Blume–Emery–Griffiths model on the oblique lattice, with J₁, J₂, J₃, K₁ and D

The infinite oblique lattice consists of the integer points (x, y), with metric R² = 3x² + 2xy + 4y². Each site has a spin S = 0 or ±1, and H = Σ J SᵢSⱼ + Σ K Sᵢ²Sⱼ² + Σ D Sᵢ², counting each pair once, with couplings labelled by symmetry class.

class | R² | example | pairs per site
1 | 3 | (0,0) to (1,0) | 1
2 | 4 | (0,0) to (0,1) | 1
3 | 5 | (1,0) to (0,1) | 1

Bound the ground-state energy per site, E₀, for (J₁, J₂, J₃, K₁, D) = (−5, 5, −5, 1, 1), (20, −18, −15, 7, 18), (5, 3, 5, 5, 4) and (5, 3, 2, 5, 2).

With spatial averages Q = ⟨S²⟩, C = ⟨SᵢSⱼ⟩ and X = ⟨Sᵢ²Sⱼ²⟩, the energy per site is E = J₁C₁ + J₂C₂ + J₃C₃ + K₁X₁ + DQ. An inequality that holds in every state of a small cluster can be averaged over all the cluster's symmetry images. That makes it a linear constraint on these moments in any configuration, periodic or not. Below, a, b, c, … are the values on a cluster's sites, in order, and brackets give the classes of their pairs. Each step adds a constraint that the last optimum violates, and minimizes E again. The steps were picked from a wider search, with the final certificate known.

For (−5, 5, −5, 1, 1), E = Q − 5C₁ + 5C₂ − 5C₃ + X₁. Term by term, E ≥ −15 at the moments (Q, C₁, C₂, C₃, X₁) = (0, 1, −1, 1, 0).
On the pair a (1,0), b (0,1) [in class 3], the integer N = b−a has ⟨N⟩ = 0 and ⟨N²⟩ = 2Q − 2C₃, so N(N−1) ≥ 0 gives L₁ = Q − C₃ ≥ 0. It was −1 at the last optimum; now linear programming gives E ≥ −14 at (1, 1, −1, 1, 0).
On (0,0), (1,0) [in class 1], −ab + a²b² ≥ 0 in all 3² states, so L₂ = −C₁ + X₁ ≥ 0. It was −1; now E ≥ −13 at (1, 1, −1, 1, 1).
On the triangle a (0,0), b (1,0), c (0,1) [ab in class 1; ac in 2; bc in 3], (a−2b+c)(a−2b+c−1) ≥ 0 gives L₃ = 3Q − 2C₁ + C₂ − 2C₃ ≥ 0. It was −2; now E ≥ −9 at (1, 0, −1, 1, 0).
On the sites of L₂, −a² − b² + a²b² ≥ −1 in all 3² states, so L₄ = 1 − 2Q + X₁ ≥ 0. It was −1; now E ≥ −8 at (1, 1, −1, 0, 1).
On the sites of L₃, a² + b² − ab + ac − bc − a²b² ≥ 0 in all 3³ states, so L₅ = 2Q − C₁ + C₂ − C₃ − X₁ ≥ 0. It was −1; now E ≥ −9/2 at (1/2, 0, −1, 0, 0).
On the sites of L₃, 2c² − ab + 2ac − 2bc + a²b² ≥ 0 in all 3³ states, so L₆ = 2Q − C₁ + 2C₂ − 2C₃ + X₁ ≥ 0. It was −1; now E ≥ −4 at (2/3, 1/3, −1, −1/3, 1/3).
The certificate is E + 4 = (1/2)L₂ + 4L₄ + 4L₅ + (1/2)L₆, in which no term is negative. From above, a search of periodic cells suggests S = −1 where x + 2y ≡ 0, 1 mod 6; S = +1 for 3, 4; otherwise S = 0 (6-site cell). Per cell SᵢSⱼ sums to 2 over 6, −2 over 6 and 2 over 6 pairs, and the moments are (2/3, 1/3, −1/3, 1/3, 1/3), so E₀ = −4.
Relative to the ordering energy (a uniformly random configuration’s energy minus this one’s), 10/9 + 4 = 46/9, the gap went 215%, 196%, 176%, 98%, 78%, 9.8%, 0, and dropping one constraint reopens it to 9.8% (L₂), 39% (L₄), 78% (L₅) or 9.8% (L₆). The simpler choice of S = −1 where x + y ≡ 0 mod 2; otherwise S = +1 (2-site cell) has moments (1, −1, −1, 1, 1), so the certificate's nonzero term is L₂ = 2, and it lies (1/2)·2 = 1 above the lower bound.

For (20, −18, −15, 7, 18), E = 18Q + 20C₁ − 18C₂ − 15C₃ + 7X₁. With L₁ to L₆, E ≥ −38 at (0, −1, 1, 0, 0).
On (0,0), (0,1) [in class 2], (a−b)(a−b−1) ≥ 0 gives L₇ = Q − C₂ ≥ 0. It was −1; now E ≥ −28 at (1, −1, 1, 1, 1).
On the sites of L₃, (a+b−2c)(a+b−2c−1) ≥ 0 gives L₈ = 3Q + C₁ − 2C₂ − 2C₃ ≥ 0. It was −2; now E ≥ −65/4 at (1/2, −1, 1/2, −1/4, 0).
On the sites of L₂, ab + a²b² ≥ 0 in all 3² states, so L₉ = C₁ + X₁ ≥ 0. It was −1; now E ≥ −13 at (1, −1, 1, 0, 1).
On the sites of L₃, (2a+b−3c)(2a+b−3c−1) ≥ 0 gives L₁₀ = 7Q + 2C₁ − 6C₂ − 3C₃ ≥ 0. It was −1; now E ≥ −12 at (1, −1, 2/3, 1/3, 1).
On the sites of L₃, a² + b² + ab − ac − bc − a²b² ≥ 0 in all 3³ states, so L₁₁ = 2Q + C₁ − C₂ − C₃ − X₁ ≥ 0. It was −1; now E ≥ −26/5 at (3/5, −1/5, 7/15, 1/3, 1/5).
On the sites of L₃, 2c² + ab − 2ac − 2bc + a²b² ≥ 0 in all 3³ states, so L₁₂ = 2Q + C₁ − 2C₂ − 2C₃ + X₁ ≥ 0. It was −2/5; now E ≥ −13/3 at (2/3, −1/3, 2/3, 0, 1/3).
On the sites of L₃, a² + c² + ab − 2ac − bc ≥ 0 in all 3³ states, so L₁₃ = 2Q + C₁ − 2C₂ − C₃ ≥ 0. It was −1/3; now E ≥ −10/3 at (2/3, −1/3, 1/3, 1/3, 1/3).
The certificate is E + 10/3 = (10/3)L₄ + (23/3)L₉ + (20/3)L₁₁ + (8/3)L₁₂ + 3L₁₃. Take S = −1 where 2x + y ≡ 0, 1 mod 6; S = +1 for 3, 4; otherwise S = 0 (6-site cell). Per cell SᵢSⱼ sums to −2 over 6, 2 over 6 and 2 over 6 pairs, which matches the optimum, so E₀ = −10/3.
Relative to the ordering energy, 136/9 + 10/3 = 166/9, the gap went 188%, 134%, 70%, 52%, 47%, 10%, 5.4%, 0, and dropping one constraint reopens it to 9.0% (L₄), 42% (L₉), 36% (L₁₁), 5.8% (L₁₂) or 5.4% (L₁₃). For general couplings the multipliers are (J₁ − J₂ − J₃ − K₁ − 2D)/3 on L₄, (4J₁ + 2J₂ + 2J₃ + 2K₁ + D)/6 on L₉, (2J₁ + J₂ − 2J₃ − 2K₁ − D)/3 on L₁₁, (2J₂ + 2K₁ + D − 2J₁ − 4J₃)/6 on L₁₂ and J₃ − J₂ on L₁₃. Varying K₁ alone, the proof holds for −1 ≤ K₁ ≤ 17. Below −1 the structure is beaten by S = −1 where x ≡ 0 mod 2; otherwise S = +1 (2-site cell), with moments (1, −1, 1, −1, 1). Above 17 it is beaten by S = 0 everywhere, with moments (0, 0, 0, 0, 0).

For (5, 3, 5, 5, 4), E = 4Q + 5C₁ + 3C₂ + 5C₃ + 5X₁. With L₁ to L₁₃, E ≥ −8 at (0, −1, −1, −1, 1).
On the sites of L₁, a² + b² + 2ab ≥ 0 in all 3² states, so L₁₄ = Q + C₃ ≥ 0. It was −1; now E ≥ −4 at (1, −1, −1, −1, 1).
On the sites of L₃, 2c² + ab + 2ac + 2bc + a²b² ≥ 0 in all 3³ states, so L₁₅ = 2Q + C₁ + 2C₂ + 2C₃ + X₁ ≥ 0. It was −2; now E ≥ −1 at (1, −1, 0, −1, 1).
On the sites of L₃, b² + c² + ab + ac + 2bc ≥ 0 in all 3³ states, so L₁₆ = 2Q + C₁ + C₂ + 2C₃ ≥ 0. It was −1; now E ≥ −1/2 at (1/2, 0, 0, −1/2, 0).
The certificate is E + 1/2 = (1/2)L₄ + (5/2)L₉ + (1/2)L₁₅ + 2L₁₆ + (3/2)X₁. Take S = −1 where x − y ≡ 0 mod 4; S = +1 for 2; otherwise S = 0 (4-site cell). Per cell SᵢSⱼ sums to 0 over 4, 0 over 4 and −2 over 4 pairs, which matches the optimum, so E₀ = −1/2.
Relative to the ordering energy, 44/9 + 1/2 = 97/18, the gap went 139%, 65%, 9.3%, 0, and dropping one constraint reopens it to 9.3% (L₄), 46% (L₉), 6.2% (L₁₅) or 9.3% (L₁₆). As C₃ = −1/2 + (1/2)L₄ − (1/2)L₉ − (1/2)L₁₅ + L₁₆ + (1/2)X₁, any configuration within ε of E₀ has −1/2 − ε ≤ C₃ ≤ −1/2 + ε.

For (5, 3, 2, 5, 2), E = 2Q + 5C₁ + 3C₂ + 2C₃ + 5X₁. With L₁ to L₁₆, E ≥ −1 at (2/3, −1, −1, 1/3, 1).
On the sites of L₃, a² + c² + ab + 2ac + bc ≥ 0 in all 3³ states, so L₁₇ = 2Q + C₁ + 2C₂ + C₃ ≥ 0. It was −4/3; now E ≥ −1/2 at (1/2, 0, −1/2, 0, 0).
The certificate is E + 1/2 = (1/4)L₂ + (1/2)L₄ + (15/4)L₉ + (1/2)L₁₅ + L₁₇. Take S = −1 at (0,0); S = +1 at (0,1); otherwise S = 0, with periods (2,0), (0,2) (4-site cell). Per cell SᵢSⱼ sums to 0 over 4, −2 over 4 and 0 over 4 pairs, which matches the optimum, so E₀ = −1/2.
Relative to the ordering energy, 32/9 + 1/2 = 73/18, the gap went 12%, 0, and dropping one constraint reopens it to 12% (L₄), 86% (L₉), 4.1% (L₁₅) or 12% (L₁₇). Dropping just L₂ costs nothing. For general couplings the multipliers are (J₂ + 2K₁ + D − 2J₁ − 2J₃)/4 on L₂, (J₂ − D)/2 on L₄, (2J₁ − J₂ − 2J₃ + 2K₁ + D)/4 on L₉, (2J₃ − J₂)/2 on L₁₅ and J₂ − J₃ on L₁₇. Varying J₃ alone, the proof holds for 3/2 ≤ J₃ ≤ 5/2. Above 5/2 the structure is beaten by S = −1 where x − y ≡ 0 mod 3; S = +1 for 1; otherwise S = 0 (3-site cell), with moments (2/3, −1/3, −1/3, −1/3, 1/3).

The searches whose results were kept took 0.2 s.